The bottom of a frustrated band on an infinite decorated chain of four sites per cell

The operator cᵢ† puts a particle on site i. H is the sum of h over all shifts of the site numbers by multiples of 4. Enclose the lowest one-particle energy E₀ for
  (a) h = (−2c₁†c₂ − 2c₂†c₄ − 2c₂†c₇ + c₃†c₄ + c₃†c₅ − c₃†c₆ − 2c₄†c₆ + h.c.) + 2c₁†c₁ − c₂†c₂ − c₄†c₄
  (b) h = (−c₁†c₂ − c₂†c₄ − c₂†c₇ + c₃†c₄ − c₃†c₅ − 2c₃†c₆ − 2c₄†c₆ + h.c.) + c₁†c₁ − c₂†c₂ − c₃†c₃
  (c) h = (c₁†c₂ + 2c₂†c₄ + 2c₂†c₇ − c₃†c₄ + c₃†c₅ + 2c₃†c₆ + 2c₄†c₆ + h.c.) + 2c₁†c₁ + 2c₂†c₂ + c₃†c₃ + 2c₄†c₄
  (d) h = (c₁†c₂ + c₂†c₄ + c₂†c₇ + c₃†c₄ + c₃†c₅ − c₃†c₆ + c₄†c₆ + h.c.) − c₃†c₃

Bounds, including intermediate ones, are rounded outwards (lower ones down, upper ones up). Percentages come from the rounded numbers as printed.

(a) For amplitudes that gain a phase z = exp(ik) per cell, H becomes
  [2, −2, z⁻¹, 0]
  [−2, −1, −2z − z⁻¹, −2 − 2z⁻¹]
  [z, −2z⁻¹ − z, 0, 1]
  [0, −2 − 2z, 1, −1]
Making every hopping negative can only lower E₀, as replacing ψ by |ψ| shows. The least ratio Hψ/ψ of any positive ψ is then a lower bound (Barta). With all hoppings negative and z = 1, (2, 5, 3, 4) goes to (−9, −34, −21, −27), so E₀ ≥ −7.

With the true signs, and x = cos k in [−1, 1], the leading minors of H + 5.7 are
  7.7
  32.19
  −45.6x² + 167.083 ≥ 121.483, least at x = −1
  −91.12x² − 258.72x + 371.1801 ≥ 21.3401, least at x = 1
The last is never negative and the others are positive, so by Sylvester's criterion E₀ ≥ −5.7. But det(H + 5.6) = −84.48x² − 249.28x + 321.1696 is −12.5904 at x = 1, so a level lies below −5.6.

Hence −5.7 ≤ E₀ ≤ −5.6, a gap of 1.8% of the upper bound's depth below the spectrum's mean (at 0). Numerically (uncertified) E₀ ≈ −5.6382, so the lower bound has 62% of the slack.

(b) Now H(z) is
  [1, −1, −z⁻¹, 0]
  [−1, −1, −z − 2z⁻¹, −1 − 2z⁻¹]
  [−z, −z⁻¹ − 2z, −1, 1]
  [0, −1 − 2z, 1, 0]
With all hoppings negative and z = 1, (2, 6, 5, 4) goes to (−9, −35, −29, −23), so E₀ ≥ −35/6 ≥ −5.84.

With the true signs, the leading minors of H + 4.9 are
  5.9
  22.01
  −51.2x² + 74.039 ≥ 22.839, least at x = −1
  −203.68x² − 50.64x + 258.3311 ≥ 4.0111, least at x = 1
So E₀ ≥ −4.9. But det(H + 4.8) = −195.52x² − 47.36x + 229.0496 is −13.8304 at x = 1, so a level lies below −4.8.

Hence −4.9 ≤ E₀ ≤ −4.8, a gap of 2.2% of the upper bound's depth below the spectrum's mean (at −1/4). Numerically E₀ ≈ −4.8785, so the upper bound has 79% of the slack.

(c) Now H(z) is
  [2, 1, z⁻¹, 0]
  [1, 2, 2z + 2z⁻¹, 2 + 2z⁻¹]
  [z, 2z⁻¹ + 2z, 1, −1]
  [0, 2 + 2z, −1, 2]
With all hoppings negative and z = 1, (2, 7, 6, 5) goes to (−9, −32, −29, −24), so E₀ ≥ −29/6 ≥ −4.84.

With the true signs, the leading minors of H + 4.5 are
  6.5
  41.25
  −96x² + 220.375 ≥ 124.375, least at x = −1
  −728x² − 378x + 1117.1875 ≥ 11.1875, least at x = 1
So E₀ ≥ −4.5. But det(H + 4.4) = −706.56x² − 366.88x + 1035.6176 is −37.8224 at x = 1, so a level lies below −4.4.

Hence −4.5 ≤ E₀ ≤ −4.4, a gap of 1.6% of the upper bound's depth below the spectrum's mean (at 7/4). Numerically E₀ ≈ −4.4779, so the upper bound has 78% of the slack.

(d) Now H(z) is
  [0, 1, z⁻¹, 0]
  [1, 0, z − z⁻¹, 1 + z⁻¹]
  [z, z⁻¹ − z, −1, 1]
  [0, 1 + z, 1, 0]
With all hoppings negative and z = 1, (2, 4, 4, 3) goes to (−8, −16, −17, −12), so E₀ ≥ −17/4 = −4.25.

With the true signs, the leading minors of H + 3.8 are
  3.8
  13.44
  19.2x² + 14.632 ≥ 14.632, least at x = 0
  88.16x² − 21.28x + 5.6816 ≥ 4.3974, least at x ≈ 0.121
So E₀ ≥ −3.8. But det(H + 3.7) = 84.36x² − 19.98x − 3.9469 is −5.1013 at x = 0.1, so a level lies below −3.7.

Hence −3.8 ≤ E₀ ≤ −3.7, a gap of 2.9% of the upper bound's depth below the spectrum's mean (at −1/4). Numerically E₀ ≈ −3.7555, so the upper bound has 56% of the slack.